Ternary alloy on the kagome lattice: how to share the energy among clusters

The infinite kagome lattice consists of the integer points (x, y) with x and y not both even, with metric R² = x² + xy + y². Each site holds an atom X, Y or Z. An X or Y has the energy −μ, and a pair of them has V, labelled by its symmetry class and species. Z has no energy.

class | R² | example | pairs per site
1 | 1 | (1,0) to (0,1) | 2

Bound the ground-state energy per site, E₀, for (V₁_XX, V₁_YY, V₁_XY, μ_X, μ_Y) = (4, 4, 2, 8, 7), (3, 3, −3, 4, 1) and (5, 3, 3, 7, 3).

With θ and P the fractions of sites and of ordered pairs that hold those species, the energy per site is E = 2V₁_XX P₁_XX + 2V₁_YY P₁_YY + 4V₁_XY P₁_XY − μ_X θ_X − μ_Y θ_Y. If a cluster's energy ε averages to E over its symmetry images, then E₀ ≥ min ε. Equal shares divide each coefficient by the number of such terms in the cluster. Optimized shares, from a linear program, move weight between terms that are congruent under the lattice's symmetries. Consistent marginals also allow differences of congruent products that are not in H, which average to zero too. Every bound is checked exactly on all states. The clusters need not be nested, and a site's letter also stands for its value.

sites | cluster | terms in θ_X, θ_Y, P₁_XX, P₁_YY, P₁_XY | states up to symmetry
3 | a (1,0), b (0,1), c (1,1) | 3, 3, 3, 3, 6 | 10
4 | a (1,0), b (0,1), c (2,1), d (1,2) | 4, 4, 2, 2, 4 | 27
6 | a (0,−1), b (1,−1), c (−1,0), d (1,0), e (−1,1), f (0,1) | 6, 6, 6, 6, 12 | 92
7 | a (1,0), b (3,0), c (0,1), d (1,1), e (2,1), f (3,1), g (1,2) | 7, 7, 9, 9, 18 | 1134

The 3-site cluster can be checked by hand. The table below lists its states up to symmetry, with their sums of the terms in θ_X, θ_Y, P₁_XX, P₁_YY, P₁_XY, and their energies.
For (4, 4, 2, 8, 7), equal shares for (θ_X, θ_Y, P₁_XX, P₁_YY, P₁_XY) are (−8/3, −7/3, 8/3, 8/3, 4/3), which gives ε₁ ≥ −11/3.
For (3, 3, −3, 4, 1), equal shares are (−4/3, −1/3, 2, 2, −2), which gives ε₂ ≥ −5.
For (5, 3, 3, 7, 3), equal shares are (−7/3, −1, 10/3, 2, 2), which gives ε₃ ≥ −7/3.

abc | sums of its terms | 3ε₁ | 3ε₂ | 3ε₃
ZZZ | 0, 0, 0, 0, 0 | 0 | 0 | 0
ZZX | 1, 0, 0, 0, 0 | −8 | −4 | −7
ZZY | 0, 1, 0, 0, 0 | −7 | −1 | −3
ZXX | 2, 0, 1, 0, 0 | −8 | −2 | −4
ZXY | 1, 1, 0, 0, 1 | −11 | −11 | −4
ZYY | 0, 2, 0, 1, 0 | −6 | 4 | 0
XXX | 3, 0, 3, 0, 0 | 0 | 6 | 9
XXY | 2, 1, 1, 0, 2 | −7 | −15 | 5
XYY | 1, 2, 0, 1, 2 | −6 | −12 | 5
YYY | 0, 3, 0, 3, 0 | 3 | 15 | 9

For (4, 4, 2, 8, 7), take species Y at (1,0); species X at (0,1); otherwise species Z, with periods (2,0), (0,2) (3-site cell). Its moments (θ_X, θ_Y, P₁_XX, P₁_YY, P₁_XY) are (1/3, 1/3, 0, 0, 1/6), so E₀ ≤ −11/3. The table gives a lowest state of each cluster under equal shares, and its lower bounds. Gaps, in brackets, are relative to the ordering energy (a uniformly random configuration’s energy minus this one’s), −7/3 + 11/3 = 4/3. Consistent marginals gain nothing over optimized shares on these clusters. An entry “same” repeats the bound to its left.

sites | lowest state | equal | optimized
3 | ZXY | −11/3 | same
4 | ZXZX | −4 (25%) | same
6 | ZXXZZX | −4 (25%) | same
7 | XXYZZYX | −286/63 (65%) | −11/3

So E₀ = −11/3. On 7 sites equal shares pick XXYZZYX, which, averaged over the cluster's symmetries, gives ⟨dˣ⟩ = 0 but ⟨gˣ⟩ = 1 (aˣ is 1 if a holds X, and otherwise 0), although these are congruent.

For (3, 3, −3, 4, 1), take species Y where x + y ≡ 0 mod 2; otherwise species X (3-site cell). Its moments are (2/3, 1/3, 1/3, 0, 1/3), so E₀ ≤ −5. Gaps, in brackets, are relative to the ordering energy, −5/3 + 5 = 10/3. Consistent marginals gain nothing over optimized shares on these clusters.

sites | lowest state | equal | optimized
3 | XXY | −5 | same
4 | XYXY | −17/2 (105%) | same
6 | XYYXXY | −17/2 (105%) | same
7 | XXXYXYX | −36/7 (4.3%) | −5

So E₀ = −5. On 7 sites equal shares pick XXXYXYX, which gives ⟨aˣdʸ⟩ = 1/2 but ⟨dˣgʸ⟩ = 0.

For (5, 3, 3, 7, 3), take species X where x + y ≡ 0 mod 2; otherwise species Z (3-site cell). Its moments are (1/3, 0, 0, 0, 0), so E₀ ≤ −7/3. Gaps, in brackets, are relative to the ordering energy, −2/9 + 7/3 = 19/9. Consistent marginals gain nothing over optimized shares on these clusters.

sites | lowest state | equal | optimized
3 | ZZX | −7/3 | same
4 | ZXZX | −7/2 (55%) | same
6 | ZXXZZX | −7/2 (55%) | same
7 | ZZXZZXX | −3 (32%) | −7/3

So E₀ = −7/3.

The linear programs for the two largest clusters took 0.04 s on 6 sites and 0.4 s on 7 sites.